Kerr modes with frequency doubling on a triangle with a tail

The a are boson annihilation operators, with no limit on the numbers n = a†a. Enclose the lowest eigenvalue E₀ of
  (a) H = 6a₁†a₁ + 6a₂†a₂ + a₃†a₃ + 6a₄†a₄ + 3a₁†²a₁² + 3a₂†²a₂² + a₃†²a₃² + 3a₄†²a₄² − (12a₁ + 12a₂ + 12a₃ + 12a₄ + 6a₂†²a₁ + 2a₃†²a₁ + 2a₃†²a₂ + 6a₄†²a₃ + h.c.)
  (b) H = a₁†a₁ + a₂†a₂ + a₃†a₃ − 2a₄†a₄ + a₁†²a₁² + a₂†²a₂² + a₃†²a₃² + a₄†²a₄² − (3a₁ + 3a₂ + 8a₃ + 8a₄ + 2a₂†²a₁ + 2a₃†²a₁ + 2a₃†²a₂ + 2a₄†²a₃ + h.c.)
  (c) H = −8a₃†a₃ − 2a₄†a₄ + a₁†²a₁² + a₂†²a₂² + 3a₃†²a₃² + 3a₄†²a₄² − (2a₁ + 2a₂ + 4a₃ + 4a₄ + 4a₂†²a₁ + 2a₃†²a₁ + 2a₃†²a₂ + 4a₄†²a₃ + h.c.)
  (d) H = −4a₁†a₁ − 4a₂†a₂ + 4a₃†a₃ − 4a₄†a₄ + 3a₁†²a₁² + 3a₂†²a₂² + 3a₃†²a₃² + 3a₄†²a₄² − (8a₁ + 8a₂ + 8a₃ + 4a₂†²a₁ + 4a₃†²a₁ + 4a₃†²a₂ + 2a₄†²a₃ + h.c.)

Bounds are rounded outwards (lower ones down, upper ones up). Percentages come from the rounded numbers as printed.

(a) With |A|² = A†A, put each term that changes the n's into a square:
  2|3a₁ − a₂²|² = 18a₁†a₁ + 2a₂†²a₂² − (6a₂†²a₁ + h.c.)
  (1/3)|6a₁ − a₃²|² = 12a₁†a₁ + (1/3)a₃†²a₃² − (2a₃†²a₁ + h.c.)
  (1/3)|6a₂ − a₃²|² = 12a₂†a₂ + (1/3)a₃†²a₃² − (2a₃†²a₂ + h.c.)
  3|2a₃ − a₄²|² = 12a₃†a₃ + 3a₄†²a₄² − (6a₄†²a₃ + h.c.)
  6|−2 + a₁|² = 24 + 6a₁†a₁ − (12a₁ + h.c.)
  (6/5)|−5 + 2a₂|² = 30 + (24/5)a₂†a₂ − (12a₂ + h.c.)
  (12/5)|−5 + a₃|² = 60 + (12/5)a₃†a₃ − (12a₃ + h.c.)
  6|−2 + a₄|² = 24 + 6a₄†a₄ − (12a₄ + h.c.)
Since a†²a² = n(n − 1), what is left is −138 and a function of each whole number n:
  3n₁(n₁ − 1) − 30n₁ ≥ −90, at n₁ = 5
  n₂(n₂ − 1) − (54/5)n₂ ≥ −174/5, at n₂ = 6
  (1/3)n₃(n₃ − 1) − (67/5)n₃ ≥ −707/5, at n₃ = 21
  nothing on site 4
The squares are nonnegative, so adding all this gives E₀ ≥ −2021/5 = −404.2.

For an upper bound, take coherent states with α = (2.2, 2.6, 4, 2.8), which replace each a and a† by its α. Then ⟨H⟩ = 6·4.84 + 6·6.76 + 16 + 6·7.84 + 3·23.4256 + 3·45.6976 + 256 + 3·61.4656 − 24·2.2 − 24·2.6 − 24·4 − 24·2.8 − 12·14.872 − 4·35.2 − 4·41.6 − 12·31.36 = −359.9776.

Hence −404.2 ≤ E₀ ≤ −359.9776, a gap of 12% of the trial energy's depth below the vacuum (at 0).

(b) Take
  (2/3)|3a₁ − a₂²|² = 6a₁†a₁ + (2/3)a₂†²a₂² − (2a₂†²a₁ + h.c.)
  (1/3)|6a₁ − a₃²|² = 12a₁†a₁ + (1/3)a₃†²a₃² − (2a₃†²a₁ + h.c.)
  (1/2)|4a₂ − a₃²|² = 8a₂†a₂ + (1/2)a₃†²a₃² − (2a₃†²a₂ + h.c.)
  (2/3)|3a₃ − a₄²|² = 6a₃†a₃ + (2/3)a₄†²a₄² − (2a₄†²a₃ + h.c.)
  |−3 + a₁|² = 9 + a₁†a₁ − (3a₁ + h.c.)
  |−3 + a₂|² = 9 + a₂†a₂ − (3a₂ + h.c.)
  (8/5)|−5 + a₃|² = 40 + (8/5)a₃†a₃ − (8a₃ + h.c.)
  (8/3)|−3 + a₄|² = 24 + (8/3)a₄†a₄ − (8a₄ + h.c.)
What is left is −82 and
  n₁(n₁ − 1) − 18n₁ ≥ −90, at n₁ = 9
  (1/3)n₂(n₂ − 1) − 8n₂ ≥ −52, at n₂ = 12
  (1/6)n₃(n₃ − 1) − (33/5)n₃ ≥ −206/3, at n₃ = 20
  (1/3)n₄(n₄ − 1) − (14/3)n₄ ≥ −56/3, at n₄ = 7
So E₀ ≥ −934/3 ≥ −311.3334.

For an upper bound, take coherent states with α = (3, 3.2, 4, 3.2). Then ⟨H⟩ = 9 + 10.24 + 16 − 2·10.24 + 81 + 104.8576 + 256 + 104.8576 − 6·3 − 6·3.2 − 16·4 − 16·3.2 − 4·30.72 − 4·48 − 4·51.2 − 4·40.96 = −274.4448.

Hence −311.3334 ≤ E₀ ≤ −274.4448, a gap of 13% of the trial energy's depth below the vacuum (at 0).

(c) Take
  (2/3)|6a₁ − a₂²|² = 24a₁†a₁ + (2/3)a₂†²a₂² − (4a₂†²a₁ + h.c.)
  |2a₁ − a₃²|² = 4a₁†a₁ + a₃†²a₃² − (2a₃†²a₁ + h.c.)
  |2a₂ − a₃²|² = 4a₂†a₂ + a₃†²a₃² − (2a₃†²a₂ + h.c.)
  (2/3)|3a₃ − 2a₄²|² = 6a₃†a₃ + (8/3)a₄†²a₄² − (4a₄†²a₃ + h.c.)
  (1/2)|−4 + a₁|² = 8 + (1/2)a₁†a₁ − (2a₁ + h.c.)
  (2/3)|−3 + a₂|² = 6 + (2/3)a₂†a₂ − (2a₂ + h.c.)
  (4/3)|−3 + a₃|² = 12 + (4/3)a₃†a₃ − (4a₃ + h.c.)
  2|−2 + a₄|² = 8 + 2a₄†a₄ − (4a₄ + h.c.)
What is left is −34 and
  n₁(n₁ − 1) − (57/2)n₁ ≥ −435/2, at n₁ = 15
  (1/3)n₂(n₂ − 1) − (14/3)n₂ ≥ −56/3, at n₂ = 7
  n₃(n₃ − 1) − (46/3)n₃ ≥ −200/3, at n₃ = 8
  (1/3)n₄(n₄ − 1) − 4n₄ ≥ −14, at n₄ = 6
So E₀ ≥ −2105/6 ≥ −350.8334.

For an upper bound, take coherent states with α = (3.4, 4, 2.8, 2). Then ⟨H⟩ = −8·7.84 − 2·4 + 133.6336 + 256 + 3·61.4656 + 3·16 − 4·3.4 − 4·4 − 8·2.8 − 8·2 − 8·54.4 − 4·26.656 − 4·31.36 − 8·11.2 = −273.5536.

Hence −350.8334 ≤ E₀ ≤ −273.5536, a gap of 28% of the trial energy's depth below the vacuum (at 0).

(d) Take
  (4/3)|3a₁ − a₂²|² = 12a₁†a₁ + (4/3)a₂†²a₂² − (4a₂†²a₁ + h.c.)
  (4/3)|3a₁ − a₃²|² = 12a₁†a₁ + (4/3)a₃†²a₃² − (4a₃†²a₁ + h.c.)
  (4/3)|3a₂ − a₃²|² = 12a₂†a₂ + (4/3)a₃†²a₃² − (4a₃†²a₂ + h.c.)
  2|a₃ − a₄²|² = 2a₃†a₃ + 2a₄†²a₄² − (2a₄†²a₃ + h.c.)
  (4/5)|−5 + 2a₁|² = 20 + (16/5)a₁†a₁ − (8a₁ + h.c.)
  (4/5)|−5 + 2a₂|² = 20 + (16/5)a₂†a₂ − (8a₂ + h.c.)
  4|−2 + a₃|² = 16 + 4a₃†a₃ − (8a₃ + h.c.)
What is left is −56 and
  3n₁(n₁ − 1) − (156/5)n₁ ≥ −486/5, at n₁ = 6
  (5/3)n₂(n₂ − 1) − (96/5)n₂ ≥ −326/5, at n₂ = 6
  (1/3)n₃(n₃ − 1) − 2n₃ ≥ −4, at n₃ = 3
  n₄(n₄ − 1) − 4n₄ ≥ −6, at n₄ = 2
So E₀ ≥ −1142/5 = −228.4.

For an upper bound, take coherent states with α = (2.2, 2.4, 2.6, 1.6). Then ⟨H⟩ = −4·4.84 − 4·5.76 + 4·6.76 − 4·2.56 + 3·23.4256 + 3·33.1776 + 3·45.6976 + 3·6.5536 − 16·2.2 − 16·2.4 − 16·2.6 − 8·12.672 − 8·14.872 − 8·16.224 − 4·6.656 = −191.0048.

Hence −228.4 ≤ E₀ ≤ −191.0048, a gap of 20% of the trial energy's depth below the vacuum (at 0).